The Neumann gap of a polyomino of 21 squares

· · A · · · ·
· · B · · · ·
· · C · · D ·
· · E F G H ·
· I J K L M N
O P Q · R · ·
S · T · U · ·

With ∂ψ/∂n = 0 on the boundary of these 21 unit squares, the continuum −∇² has λ₁ = 0. Bound λ₂. Refine the bounds with high-order elements.

Bounds are rounded outwards (lower ones down, upper ones up). Widths come from the printed bounds.

Let m be the mean of ψ on a square. Over adjacent pairs, Σ(m − m′)² ≤ ∫|∇ψ|², and the variance within the squares is at most ∫|∇ψ|²/π². Adding the variances between and within them gives 1/λ₂ ≤ 1/a + 1/π², where a is the gap of the squares' graph Laplacian.

Dropping FK, GL, HM and PQ leaves a tree. Join every pair of squares by its path. By Cauchy–Schwarz, 21/a is at most the largest total length of the paths through one link.

link | smaller side | sizes | each side's summed distances to it | total length
EJ | ABCDEFGH | 8, 13 | 16, 30 | 8×13 + 13×16 + 8×30 = 552
JK | KLMNRU | 6, 15 | 11, 37 | 6×15 + 15×11 + 6×37 = 477
KL | LMNRU | 5, 16 | 6, 52 | 5×16 + 16×6 + 5×52 = 436
EF | DFGH | 4, 17 | 6, 49 | 4×17 + 17×6 + 4×49 = 366
IJ | IOPS | 4, 17 | 6, 44 | 4×17 + 17×6 + 4×44 = 346
FG | DGH | 3, 18 | 3, 66 | 3×18 + 18×3 + 3×66 = 306
IP | OPS | 3, 18 | 3, 61 | 3×18 + 18×3 + 3×61 = 291
CE | ABC | 3, 18 | 3, 53 | 3×18 + 18×3 + 3×53 = 267
GH | DH | 2, 19 | 1, 84 | 2×19 + 19×1 + 2×84 = 225
OP | OS | 2, 19 | 1, 79 | 2×19 + 19×1 + 2×79 = 215
BC | AB | 2, 19 | 1, 71 | 2×19 + 19×1 + 2×71 = 199
LM | MN | 2, 19 | 1, 71 | 2×19 + 19×1 + 2×71 = 199
LR | RU | 2, 19 | 1, 71 | 2×19 + 19×1 + 2×71 = 199
JQ | QT | 2, 19 | 1, 51 | 2×19 + 19×1 + 2×51 = 159
DH | D | 1, 20 | 0, 103 | 20 + 103 = 123
OS | S | 1, 20 | 0, 98 | 20 + 98 = 118
AB | A | 1, 20 | 0, 90 | 20 + 90 = 110
MN | N | 1, 20 | 0, 90 | 20 + 90 = 110
RU | U | 1, 20 | 0, 90 | 20 + 90 = 110
QT | T | 1, 20 | 0, 70 | 20 + 70 = 90

So a ≥ 7/184 and λ₂ ≥ 0.0378. The full Laplacian has the diagonal (1, 2, 2, 1, 3, 3, 3, 3, 2, 4, 3, 4, 3, 1, 2, 3, 3, 2, 1, 1, 1). With 0.122 taken off it, the pivots are 0.878, 0.739, 0.525, 0.878, 0.973, 1.85, 2.34, 1.31, 1.88, 1.57, 0.276, −6.64, 3.55, 0.596, 1.88, 1.85, 2.52, 1.66, 0.148, 0.313, 0.0082. Only L's is negative, so a > 0.122 and λ₂ ≥ 0.120. From above, try a bilinear ψ with these corner values:

  ·   ·  13  13   ·   ·   ·   ·
  ·   ·  12  12   ·   ·   ·   ·
  ·   ·   9   9   · −20 −20   ·
  ·   ·   6   3  −8 −17 −20   ·
  ·  14   9   1  −8 −16 −20 −22
 22  18  13   6 −11 −17 −21 −22
 23  21  15  15 −19 −18   ·   ·
 24  24  17  17 −20 −20   ·   ·

Summed from A to U, ∫|∇ψ|² = (6 + 54 + 144 + 36 + 208 + 610 + 436 + 76 + 246 + 460 + 1084 + 322 + 102 + 16 + 82 + 220 + 304 + 208 + 34 + 24 + 16)/6 = 2344/3, ∫ψ² = (5628 + 3996 + 1710 + 13356 + 910 + 628 + 5620 + 12028 + 6684 + 2122 + 850 + 6244 + 12372 + 16264 + 15916 + 10210 + 5542 + 9598 + 19060 + 9228 + 13348)/36 = 85657/18 and ∫ψ = 1/4. Without its mean, ψ gives λ₂ ≤ 0.165. On triangles of diameter h, Crouzeix–Raviart elements with Liu's correction, and conforming linear ones, give these lower and upper bounds:

h | edges | lower | upper | width/upper | time
1 | 144 | 0.133 | 0.166 | 20% | 10 ms
1/2 | 540 | 0.142 | 0.155 | 8.4% | 30 ms
1/4 | 2088 | 0.1457 | 0.1508 | 3.4% | 50 ms
1/8 | 8208 | 0.1472 | 0.1493 | 1.4% | 0.3 s (also bounding λ₃ to λ₆)

The finest mesh also proves λ₃ ≥ ρ = 0.175. For a normalized trial state u of energy Λ < ρ and a field σ with div σ = −Λu and σ·n = 0 on the walls, let η² = ∫|σ − ∇u|². Lehmann–Goerisch gives 1/λ₂ ≤ 1/Λ + ρη²/(Λ²(ρ − Λ)).

degree | triangles | η² | lower | upper Λ | width/upper | time
2 | 84 | 0.0040 | 0.126 | 0.151 | 17% | 20 ms
3 | 324, graded | 5.1×10⁻⁵ | 0.14789 | 0.14823 | 0.23% | 50 ms
4 | 564, graded | 1.4×10⁻⁶ | 0.1481816 | 0.1481908 | 0.0062% | 0.1 s